A particle in a convex hexagon

The vertices are A(0, 0), B(6, 1), C(9, 3), D(10, 4), E(5, 5) and F(2, 3). Bound the lowest eigenvalue λ of the continuum −∇² with hard walls.

Bounds are rounded outwards (lower ones down, upper ones up), and mean energies are rounded up. Gaps and errors come from the printed bounds.

Each side has a linear function d that vanishes on it, and a point's distance from it is d/|∇d|.

side | function | length | value at (5, 3) | length/distance
AB | d₁ = 6y − x | √37 | 13 | 37/13
BC | d₂ = 3y + 9 − 2x | √13 | 8 | 13/8
CD | d₃ = y + 6 − x | √2 | 4 | 1/2
DE | d₄ = 30 − x − 5y | √26 | 10 | 13/5
EF | d₅ = 2x + 5 − 3y | √13 | 6 | 13/6
FA | d₆ = 3x − 2y | √13 | 9 | 13/9

The area is S = 25, the perimeter P = 23.413, and the last column adds up to Q = 11.182. As d₂ + d₅ = 14, the inradius is R ≤ 14/(√13 + √13) ≤ 1.942. With j = 2.4048255… the first zero of J₀, the classical inequalities for convex regions give:

name | inequality | bound
Hersch | λ ≥ (π/2R)² | 0.6542
Makai | λ ≥ (πP/4S)² | 0.5410
Faber–Krahn | λ ≥ πj²/S | 0.7267
Pólya–Szegő | λ ≤ j²Q/2S | 1.294
Pólya | λ ≤ (πP/2S)² | 2.165

Next, |∇ψ|² = (1/5)(∂xψ + 2∂yψ)² + (1/5)(2∂xψ − ∂yψ)². The longest chords in these directions are (25/11)×(1, 2) (between E and (30/11, 5/11)) and 2×(2, −1) (between F and B). On a chord t×v, the squared derivative along v costs at least π²/t², so λ ≥ π²(121/3125 + 1/20) ≥ 0.8756.

Barta's bound is the infimum of −∇²φ/φ for a positive φ. With φ = d₁^0.8 d₂^0.1 d₃^0.6 d₄^0.7 d₅^0.4 d₆^0.6 that ratio is

5.92/d₁² + 1.17/d₂² + 0.48/d₃² + 5.46/d₄² + 3.12/d₅² + 3.12/d₆² − 3.2/(d₁d₂) − 6.72/(d₁d₃) + 32.48/(d₁d₄) + 12.8/(d₁d₅) + 14.4/(d₁d₆) − 0.6/(d₂d₃) + 1.82/(d₂d₄) + 1.04/(d₂d₅) + 1.44/(d₂d₆) + 3.36/(d₃d₄) + 2.4/(d₃d₅) + 3.6/(d₃d₆) − 7.28/(d₄d₅) − 5.88/(d₄d₆) − 5.76/(d₅d₆).

Exact Bernstein coefficients on 14 triangles show it to be at least 0.674. At (5, 2.9), where d = (12.4, 7.7, 3.9, 10.5, 6.3, 9.2), it is 0.6759. This bound is below Faber–Krahn's.

Crouzeix–Raviart elements prove λ₂ ≥ 1.79, so Temple's bound is mean − variance/(1.79 − mean). The trial states are d₁d₂d₃d₄d₅d₆ times a polynomial. The mean energy and variance below belong to the polynomial that is best for Temple, and Rayleigh's upper bound has its own.

degree | terms | mean | variance | Temple | Rayleigh | gap/Rayleigh | time
0 | 1 | 1.218 | 1.31 | no bound | 1.218 | – | 7 ms
1 | 3 | 1.204 | 1.28 | no bound | 1.203 | – | 6 ms
2 | 6 | 1.0882 | 0.71878 | 0.064 | 1.070 | 94% | 9 ms
4 | 15 | 1.079 | 0.470 | 0.417 | 1.045 | 60% | 10 ms
6 | 28 | 1.069 | 0.376 | 0.547 | 1.038 | 47% | 30 ms
8 | 45 | 1.057 | 0.298 | 0.650 | 1.0354 | 37% | 40 ms

Lehmann–Goerisch with 961 quintic finite-element functions gives 1.033498 ≤ λ ≤ 1.033502. Measured from the latter, Temple's error at degree 8 is about 200 times Rayleigh's. At C, with 168.7°, ψ grows as r^1.07, but these polynomials as r².